8 + 2 unequal charges on the sphere S² with the inverse-cube repulsion 1/r³

10 classical particles lie on the unit sphere in ℝ³: 8 of kind A with charge q = 1 and 2 of kind B with charge q = 2. A pair at chord distance r has the energy qq′ times 1/r³. Enclose the lowest total energy E₀.

Bounds are rounded outwards (lower ones down, upper ones up). Unless stated otherwise, gaps come from the printed bounds, and shares of the gap are rounded so that they add up.

With t = x·y = 1 − r²/2, two unit charges have f(t) = 1/(2 − 2t)^(3/2). The zonal polynomials of S² are P₁ = t, P₂ = (3t² − 1)/2, P₃ = (5t³ − 3t)/2, P₄ = (35t⁴ − 30t² + 3)/8, … By the addition theorem, Σ_ij z_i z_j P_k(t_ij) ≥ 0 for any weights z.

First take z = q. Then any h = Σ c_k P_k ≤ f with c₁, c₂, … ≥ 0 gives E₀ ≥ [144c₀ − 16h(1)]/2, as Σq = 12 and Σq² = 16. That is the Delsarte–Yudin problem for M = 9 equal particles. If their low multipoles vanished, a particle's partners would have Σ t^j = M⟨t^j⟩ − 1, with the uniform average ⟨t^j⟩, that is −1, 2, −1, 0.8, … The best h of degree m touches f at the nodes t of their Gauss or Radau rule, with weights w, and proves 8 Σ w f. The table uses the unrounded t and w.
m | t (w) | f(t) | lower bound
1 | −1/8 (8) | 0.2963 | 18.96
2 | −1 (1.88), 1/7 (6.13) | 0.1250, 0.4455 | 23.70
3 | −0.690 (3.39), 0.290 (4.61) | 0.1609, 0.5908 | 26.16

A single h touches f at the same t for all pairs, whatever their charges. Instead give pairs of the kinds a and b their own h_ab = c_ab + Σ G_k[a, b] P_k ≤ f. If the matrices G_k are positive semidefinite, each multipole term T_k = ½ Σ_ij q_i q_j G_k[a_i, a_j] P_k(t_ij) is nonnegative, and E is a constant plus Σ_pairs qq′(f − h_ab) + Σ T_k. A certificate of degree 4, checked in interval arithmetic, is
h_AA = 0.74639 + 1.2178 P₁ + 0.9473 P₂ + 0.4829 P₃ + 0.132 P₄
h_AB = 0.63827 + 0.9388 P₁ + 0.6193 P₂ + 0.246 P₃ + 0.0354 P₄
h_BB = 0.55078 + 0.7238 P₁ + 0.4049 P₂ + 0.1254 P₃ + 0.0095 P₄
The G_k pass an exact positivity test, with determinants 9.8×10⁻⁵, 2.9×10⁻⁵, 4.0×10⁻⁵, 8.4×10⁻⁷. The constant is qq′c_ab for each pair, less ½q² Σ_k G_k[a, a] for each particle:
E₀ ≥ 28 × 0.74639 + 32 × 0.63827 + 4 × 0.55078 − 4 × 2.78 − 4 × 1.2636 = 27.35228.

Semidefinite programs give the best certificates. The middle columns are the dual optimum's nearest shell with at least 0.05 partners, as t (partners), and are uncertified.
degree | A around A | A around B | B around B | lower bound | seconds
1 | −0.07 (7) | −0.155 (8) | −0.248 (1) | 19.07 | 0.08
2 | 0.221 (4.91) | 0.099 (7.28) | −1 (1) | 24.04 | 0.1
4 | 0.424 (3.28) | 0.254 (5.34) | −0.712 (1) | 27.357 | 0.2
5 | 0.423 (3.28) | 0.257 (5.33) | −0.765 (1) | 27.359 | 0.2
9 | 0.427 (3.35) | 0.26 (4.88) | 0.015 (0.38) | 27.402 | 0.4
16 | 0.427 (3.35) | 0.26 (4.88) | 0.015 (0.38) | 27.402 | 0.7

The best of 800 numerical descents (point group Cs) has its nearest pairs in these ranges (up to four in a row).
pairs | t (partners) | energy of all such pairs
A around A | 0.5 to 0.29 (3.25), −0.32 to −0.33 (0.75), −0.48 to −0.54 (1.25), −0.65 (0.5) | 13.3035
A around B | 0.35 to 0.28 (4), 0.04 to 0.004 (1.5), −0.55 (1), −0.63 (0.5) | 13.8052
B around B | −0.8 (1) | 0.5837
So 27.402 ≤ E₀ ≤ 27.693. Relative to the upper bound, the gap is 5.5% with a single h of degree 3, and with matrices 31% at degree 1, 13% at 2, 1.2% at 4, 1.2% at 5, 1.1% at 9 and 1.1% at 16.

From unrounded values, the last gap comes from f − h on AA pairs (25%), f − h on AB pairs (25%), T₄ (18%), T₃ (10%) and other terms, each no larger (22% in all). In the degree-16 certificate, the top eigenvectors of G₁, G₂, …, times the charges, weight a B 1.55, 1.3, 1.02, 0.48 times as much as an A, against the charge ratio 2.